Anticommutation bounds for the Kitaev–Ising model on a ring of 16

With Pauli matrices X, Y, Z on 16 sites, H is the sum of
−ZᵢZⱼ + 3XᵢXⱼ on i–j = 1–2, 4–5, 6–7, 9–10, 11–12, 14–15
−ZᵢZⱼ + 3YᵢYⱼ on i–j = 2–3, 7–8, 10–11, 13–14, 15–16
2ZᵢZⱼ on i–j = 1–16, 3–4, 5–6, 8–9, 12–13
Bound its lowest eigenvalue E₀.

Bounds, including those on the stars' eigenvalues, are rounded outwards (lower ones down, upper ones up). Percentages come from the printed bounds.

The 27 terms alone give E₀ ≥ −11×1 − 11×3 − 5×2 = −54. If strings P anticommute in pairs, (Σ cP)² = Σ c². Split H into such groups, and add up their minima:
  3X₁X₂ + 2Z₁Z₁₆ ≥ −√13
  3X₄X₅ + 2Z₅Z₆ ≥ −√13
  3X₆X₇ + 3Y₇Y₈ ≥ −√18
  3X₉X₁₀ + 2Z₈Z₉ ≥ −√13
  3X₁₁X₁₂ + 3Y₁₀Y₁₁ ≥ −√18
  3X₁₄X₁₅ + 3Y₁₅Y₁₆ ≥ −√18
  3Y₂Y₃ + 2Z₃Z₄ ≥ −√13
  3Y₁₃Y₁₄ + 2Z₁₂Z₁₃ ≥ −√13
  the 11 terms left, one by one, ≥ −11
So E₀ ≥ −11×1 − 5×√13 − 3×√18 ≥ −41.756.

Halving some terms between two groups does better:
  −Z₁Z₂ + 1.5Y₂Y₃ ≥ −√3.25
  1.5X₁X₂ − Z₂Z₃ ≥ −√3.25
  1.5X₁X₂ + 1.5Y₂Y₃ ≥ −√4.5
  −Z₄Z₅ ≥ −1
  1.5X₄X₅ + 2Z₃Z₄ ≥ −2.5
  1.5X₄X₅ + 2Z₅Z₆ ≥ −2.5
  −Z₆Z₇ + 1.5Y₇Y₈ ≥ −√3.25
  1.5X₆X₇ − Z₇Z₈ ≥ −√3.25
  1.5X₆X₇ + 1.5Y₇Y₈ ≥ −√4.5
  −Z₉Z₁₀ + 1.5Y₁₀Y₁₁ ≥ −√3.25
  3X₉X₁₀ + 2Z₈Z₉ ≥ −√13
  −Z₁₁Z₁₂ + 1.5Y₁₀Y₁₁ ≥ −√3.25
  1.5X₁₁X₁₂ − Z₁₀Z₁₁ ≥ −√3.25
  1.5X₁₁X₁₂ + Z₁₂Z₁₃ ≥ −√3.25
  −Z₁₄Z₁₅ + 1.5Y₁₃Y₁₄ ≥ −√3.25
  1.5X₁₄X₁₅ − Z₁₃Z₁₄ ≥ −√3.25
  1.5X₁₄X₁₅ − Z₁₅Z₁₆ ≥ −√3.25
  1.5Y₁₃Y₁₄ + Z₁₂Z₁₃ ≥ −√3.25
  3Y₁₅Y₁₆ + 2Z₁Z₁₆ ≥ −√13
So E₀ ≥ −12×√3.25 − 2×√4.5 − 1 − 2×2.5 − 2×√13 ≥ −39.088.

Or split H into stars, each with half of each of one site's bonds. Their lowest eigenvalues are at least −2.303 for {1,3,4,5,6,8,9,12,13,16} and −2.68 for {2,7,10,11,14,15}, so E₀ ≥ −39.11.

From above, take a stabilizer state with Z₁Z₂ = Z₄Z₅ = Z₉Z₁₀ = Z₁₁Z₁₂ = Z₇Z₈ = Z₁₃Z₁₄ = Z₁₅Z₁₆ = +1 and X₁X₂ = X₉X₁₀ = X₁₁X₁₂ = Y₇Y₈ = Y₁₃Y₁₄ = Y₁₅Y₁₆ = Z₃Z₄ = Z₅Z₆ = −1. The other 12 terms average 0, as each anticommutes with one of these (X₄X₅ with Z₃Z₄, Z₆Z₇ with Y₇Y₈, X₆X₇ with Z₇Z₈, Z₁₄Z₁₅ with Y₁₃Y₁₄, X₁₄X₁₅ with Z₁₃Z₁₄, Z₂Z₃ with X₁X₂, Y₂Y₃ with Z₁Z₂, Z₁₀Z₁₁ with X₉X₁₀, …). So E₀ ≤ −6×3 − 2×2 − 7×1 = −29.

A Lanczos vector on 65,536 states certifies E₀ ≤ −34.67003. Relative to that upper bound, the groups are 13% off, the stars 13% and the stabilizer state 16%. A moment bound minimizes ⟨H⟩ requiring only ⟨O†O⟩ ≥ 0, for O in the span of 1 and:
  the 48 single Paulis (158 moments after symmetry): E₀ ≥ −53.636, 55% off
  the 27 terms, knowing only which anticommute (Lovász): E₀ ≥ −38.540, 11% off
  the terms, with their true products (350 moments): E₀ ≥ −38.540, 11% off
  + all strings on a site or bond (1014 moments, 0.4 s): E₀ ≥ −35.363, 2.0% off
  + products of touching terms (1864 moments, 2 s): E₀ ≥ −34.958, 0.83% off

Uncertified means of each type of term:
term | Lovász | last relaxation | a ground state
ZZ on 1–2, 4–5, 6–7, … | 0.763 | 0.725 | 0.721
XX | −0.709 | −0.670 | −0.677
ZZ on 2–3, 7–8, 10–11, … | 0.715 | 0.670 | 0.665
YY | −0.715 | −0.660 | −0.669
ZZ on 1–16, 3–4, 5–6, … | −0.690 | −0.530 | −0.480